The anatomy of a DQG certificate for the pyrrolide ion (C₄H₄N⁻), (10e, 9o)

The model geometry is planar C2v, with these bond lengths in Å: C1–C2 1.40; C1–C4, C2–C3 1.38; C3–N, C4–N 1.35; C1–H1, C2–H2 1.09; C3–H3, C4–H4 1.09. Angles: C4–C1–C2 105°, H1–C1–C2 127°, H4–C4–C1 128°. H is the Coulomb Hamiltonian of 10 electrons in the 9 natural orbitals of a ¹A₁ CASSCF/def2-SVP solution, with 13 inner orbitals (8 a₁, 5 b₂) kept full. This finite model is defined by its integrals in double precision, and its lower bounds say nothing about the continuum.

Orbitals (C2v labels; main atomic weights):
1 (a₁): σ(C3–H3, C4–H4); H3/H4 1s 47%, C3/C4 2p 35%
2 (b₂): σ(C3–H3, C4–H4); H3/H4 1s 49%, C3/C4 2p 40%
3 (b₁): π(C–C); C1/C2 2p 62%, C3/C4 2p 31%
4 (b₁): π(C–C, C–N); N 2p 56%, C1/C2 2p 28%
5 (a₂): π(C2–C3, C1–C4); C3/C4 2p 68%, C1/C2 2p 30%
6 (b₁): π*(C–N); C3/C4 2p 53%, N 2p 36%
7 (a₂): π*(C–C); C1/C2 2p 67%, C3/C4 2p 31%
8 (a₁): σ*(C3–H3, C4–H4); H3/H4 1s 51%, C3/C4 2p 22%
9 (b₂): σ*(C3–H3, C4–H4); H3/H4 1s 49%, C3/C4 2p 30%

The determinant Φ with occupations |222220000⟩ lies at −208.0518 hartree. E is H's lowest singlet eigenvalue, in millihartree (mEh) from there, and −E will be called the correlation energy. Which spin and symmetry blocks of the D, Q and G conditions carry the lower bound, and which squares hold its slack?

Energy bounds are rounded outwards (lower ones down, upper ones up). The gaps and percentages that follow come from the printed numbers, except the channels' shares in Φ and Ψ, which are rounded to add up to 100%.

⟨H⟩ is linear in the one- and two-electron density matrices (the moments), so its minimum under conditions that every state obeys is a lower bound, here certified in interval arithmetic. The minimizing moments are called the optimum. With annihilators a, occupations n = a†a and their total N, ⟨B†B⟩ ≥ 0 for any linear combination B of monomials aa (D), a†a† (Q) or a†a (G). For aaa (T1) or a†aa (T2), the three-electron terms cancel in ⟨B†B + BB†⟩ ≥ 0. T2′ is ⟨B†B + CC†⟩ ≥ 0, where C is of type a†aa and B adds single annihilators to it. The moments are spin-invariant, and obey the sum rules ⟨X(N − 10)⟩ = ⟨XS_z⟩ = 0 for X = 1 or a†a. So the 10 electrons form 15 singlet and 30 triplet pairs, and the 8 holes 10 and 18. The singlet operators are P(p,q) = (a_p↑a_q↓ + a_q↑a_p↓)/√2, P(p,p) = a_p↑a_p↓ and C(p,q) = (a†_p↑a_q↑ + a†_p↓a_q↓)/√2, and the triplets are represented by R(p,q) = a_p↑a_q↑ and M(p,q) = a†_p↑a_q↓. Each condition thus splits into a singlet and a triplet channel, which are matrices with a row for each operator.

Full CI (1,368 ¹A₁ functions) gives a state Ψ with the leading weights |222220000⟩ 0.924, |222022000⟩ 0.013, |221211100⟩ 0.0086, |222111100⟩ 0.0081, |222200200⟩ 0.0079, |112220011⟩ 0.0079 and occupations 1.980, 1.980, 1.978, 1.956, 1.951, 0.063, 0.053, 0.020, 0.020. Ψ proves E ≤ −86.440 and is numerically exact, so a lower bound's gap to that is its own slack. DQG gives E ≥ −97.58 in 0.3 s, a gap of 11.14 mEh, or 13% of the correlation energy.

The multipliers found write H − L = Σ w B†B, with L the bound and w ≥ 0 in mEh, up to the sum rules and the spin average. So in Φ the squares add up to −L = 97.58 mEh. These are the largest, with the leading terms of each normalized B (all such details are uncertified).
block | terms of B that annihilate Φ | its other terms | w | ⟨B†B⟩ in Φ | product
G singlet A₁ | 0.70 C(2,9) + 0.69 C(1,8) − 0.11 C(5,7) + … | 0.08 C(9,2) + 0.07 C(8,1) − 0.05 C(7,5) + 0.03 C(6,3) − 0.02 C(3,3) + … | 917 | 0.015 | 13.8
G singlet A₁ | 0.75 C(4,6) − 0.41 C(5,7) + 0.26 C(6,6) + … | 0.23 C(4,4) + 0.14 C(6,4) − 0.11 C(2,2) − 0.11 C(7,5) − 0.09 C(1,1) + … | 313 | 0.033 | 10.3
G singlet B₂ | 0.68 C(1,9) + 0.66 C(2,8) − 0.15 C(9,8) + … | 0.06 C(8,2) + 0.06 C(9,1) − 0.05 C(6,5) − 0.02 C(7,4) + 0.02 C(7,3) | 841 | 0.010 | 8.41
G singlet B₂ | 0.44 C(9,8) + 0.44 C(8,9) + 0.43 C(2,1) + … | −0.05 C(6,5) − 0.03 C(7,4) + 0.03 C(9,1) + 0.02 C(8,2) + … | 1604 | 0.0049 | 7.86
That is 41% of the sum.

In Ψ they add up to the gap, and the bound would be exact if every B annihilated Ψ. These are the largest there.
block | terms of B that annihilate Φ | its other terms | w | ⟨B†B⟩ in Ψ | product
G singlet B₂ | 0.44 C(9,8) + 0.44 C(8,9) + 0.43 C(2,1) + … | −0.05 C(6,5) − 0.03 C(7,4) + 0.03 C(9,1) + 0.02 C(8,2) + … | 1604 | 0.00071 | 1.14
G singlet A₁ | 0.75 C(4,6) − 0.41 C(5,7) + 0.26 C(6,6) + … | 0.23 C(4,4) + 0.14 C(6,4) − 0.11 C(2,2) − 0.11 C(7,5) − 0.09 C(1,1) + … | 313 | 0.0030 | 0.939
G singlet A₂ | 0.51 C(6,9) + 0.48 C(7,8) − 0.39 C(5,1) + … | 0.01 C(6,2) + … | 131 | 0.0047 | 0.616
G singlet B₁ | 0.52 C(6,8) + 0.46 C(7,9) + 0.38 C(3,1) + … | 0.01 C(6,1) − 0.01 C(9,5) + … | 131 | 0.0045 | 0.590
That is 29% of the sum.

Each channel's share of those two sums, over all its squares before rounding, and the bound without it:
channel | rows | in Φ | in Ψ | E ≥ without it | factor on the gap
D singlet | 45 | 10% | 7% | −100.48 | ×1.26
D triplet | 36 | < 1% | 1% | −97.59 | ×1.00
Q singlet | 45 | 17% | 13% | −107.5 | ×1.89
Q triplet | 36 | < 1% | 8% | −100.90 | ×1.30
G singlet | 81 | 49% | 49% | −612 | ×47.2
G triplet | 81 | 24% | 22% | −109.4 | ×2.06

Without the G singlet, the optimum violates G, for example on orbitals 1, 2 [σ(C3–H3, C4–H4)]. Take B₁ = a†₂↓a₁↓ and B₂ = a†₁↑a₂↑.
rounded mean of | Ψ | optimum
B₁†B₁ = n₁↓(1−n₂↓) = n₁↓ − n₁↓n₂↓ | 0.010 | 0.052
B₂†B₂ = (1−n₁↑)n₂↑ = n₂↑ − n₁↑n₂↑ | 0.010 | 0.044
B₁†B₂ = a†₁↓a₂↓a†₁↑a₂↑ = a†₁↑a†₁↓a₂↓a₂↑ | 0.004 | −0.253
In the last column the cross term's size exceeds the Cauchy–Schwarz limit √(0.052×0.044) = 0.048. For B = B₁ + B₂, ⟨B†B⟩ = 0.052 + 0.044 − 2×0.253 = −0.410, against 0.028 in Ψ.

Without the G triplet, the optimum violates G, for example on orbitals 3 [π(C–C)] and 5 [π(C2–C3, C1–C4)]. Take B₁ = a†₅↑a₃↓ and B₂ = a†₃↑a₅↓.
rounded mean of | Ψ | optimum
B₁†B₁ = n₃↓(1−n₅↑) = n₃↓ − n₃↓n₅↑ | 0.020 | 0.016
B₂†B₂ = (1−n₃↑)n₅↓ = n₅↓ − n₃↑n₅↓ | 0.007 | 0.000
B₁†B₂ = a†₃↓a₅↑a†₃↑a₅↓ = −a†₃↑a†₃↓a₅↓a₅↑ | −0.007 | −0.010
In the last column B₂ has a mean square of about zero, which by Cauchy–Schwarz leaves no room for such a cross term. For B = B₁ + 2B₂, ⟨B†B⟩ = 0.016 + 4×0.000 − 4×0.010 = −0.024, against 0.020 in Ψ.

Without the Q singlet, the optimum violates Q, for example on orbitals 3 [π(C–C)], 5 [π(C2–C3, C1–C4)] and 7 [π*(C–C)]. Take B₁ = a†₇↑a†₇↓, B₂ = a†₅↑a†₅↓ and B₃ = a†₃↑a†₃↓.
rounded mean of | Ψ | optimum
B₁†B₁ = (1−n₇↑)(1−n₇↓) = 1 − n₇↑ − n₇↓ + n₇↑n₇↓ | 0.964 | 0.948
B₂†B₂ = (1−n₅↑)(1−n₅↓) = 1 − n₅↑ − n₅↓ + n₅↑n₅↓ | 0.014 | 0.020
B₃†B₃ = (1−n₃↑)(1−n₃↓) = 1 − n₃↑ − n₃↓ + n₃↑n₃↓ | 0.004 | 0.007
B₁†B₂ = a₇↓a₇↑a†₅↑a†₅↓ = a†₅↑a†₅↓a₇↓a₇↑ | −0.089 | −0.131
B₁†B₃ = a₇↓a₇↑a†₃↑a†₃↓ = a†₃↑a†₃↓a₇↓a₇↑ | −0.058 | −0.073
B₂†B₃ = a₅↓a₅↑a†₃↑a†₃↓ = a†₃↑a†₃↓a₅↓a₅↑ | 0.007 | −0.013
For B = B₁ + 3B₂ + 3B₃, the last column gives ⟨B†B⟩ = 0.948 + 9×0.020 + 9×0.007 − 6×0.131 − 6×0.073 − 18×0.013 = −0.267, against 0.370 in Ψ.

Without the Q triplet, the optimum violates Q, for example on orbitals 3 [π(C–C)], 4 [π(C–C, C–N)] and 6 [π*(C–N)]. Take B₁ = a†₃↑a†₆↑ and B₂ = a†₄↑a†₆↑.
rounded mean of | Ψ | optimum
B₁†B₁ = (1−n₃↑)(1−n₆↑) = 1 − n₃↑ − n₆↑ + n₃↑n₆↑ | 0.0065 | 0.0082
B₂†B₂ = (1−n₄↑)(1−n₆↑) = 1 − n₄↑ − n₆↑ + n₄↑n₆↑ | 0.0046 | 0.0002
B₁†B₂ = −(1 − n₆↑)a†₄↑a₃↑ | 0.0022 | 0.0051
In the last column the cross term's size exceeds the Cauchy–Schwarz limit √(0.0082×0.0002) = 0.0013. For B = B₁ − 2B₂, ⟨B†B⟩ = 0.0082 + 4×0.0002 − 4×0.0051 = −0.0114, against 0.0161 in Ψ.

Without the D singlet, the optimum violates D, for example on orbitals 4 [π(C–C, C–N)], 6 [π*(C–N)] and 7 [π*(C–C)]. Take B₁ = a₄↓a₄↑, B₂ = a₆↓a₆↑ and B₃ = a₇↓a₇↑.
rounded mean of | Ψ | optimum
B₁†B₁ = n₄↑n₄↓ | 0.971 | 0.967
B₂†B₂ = n₆↑n₆↓ | 0.022 | 0.018
B₃†B₃ = n₇↑n₇↓ | 0.017 | 0.015
B₁†B₂ = a†₄↑a†₄↓a₆↓a₆↑ | −0.113 | −0.140
B₁†B₃ = a†₄↑a†₄↓a₇↓a₇↑ | −0.043 | −0.058
B₂†B₃ = a†₆↑a†₆↓a₇↓a₇↑ | 0.011 | −0.003
For B = B₁ + 5B₂ + 3B₃, the last column gives ⟨B†B⟩ = 0.967 + 25×0.018 + 9×0.015 − 10×0.140 − 6×0.058 − 30×0.003 = −0.286, against 0.616 in Ψ.

Dropping a single symmetry block of G gives these lower bounds, and factors on the gap.
symmetry | rows | singlet | triplet
A₁ | 21 | −190.6 (×9.35) | −105.85 (×1.74)
A₂ | 20 | −99.38 (×1.16) | −97.62 (×1.00)
B₁ | 20 | −99.55 (×1.18) | −97.62 (×1.00)
B₂ | 20 | −540 (×40.7) | −105.03 (×1.67)

Adding three-index channels to DQG, one at a time:
added | rows | E ≥ | gap closed | seconds
T1 doublet | 240 | −89.82 | 70% | 0.8
T1 quartet | 84 | −96.16 | 13% | 0.3
T2′ doublet | 738 | −86.756 | 97% | 4.8
T2′ quartet | 324 | −89.64 | 71% | 1.1
all four | 1386 | −86.735 | 97% | 6.4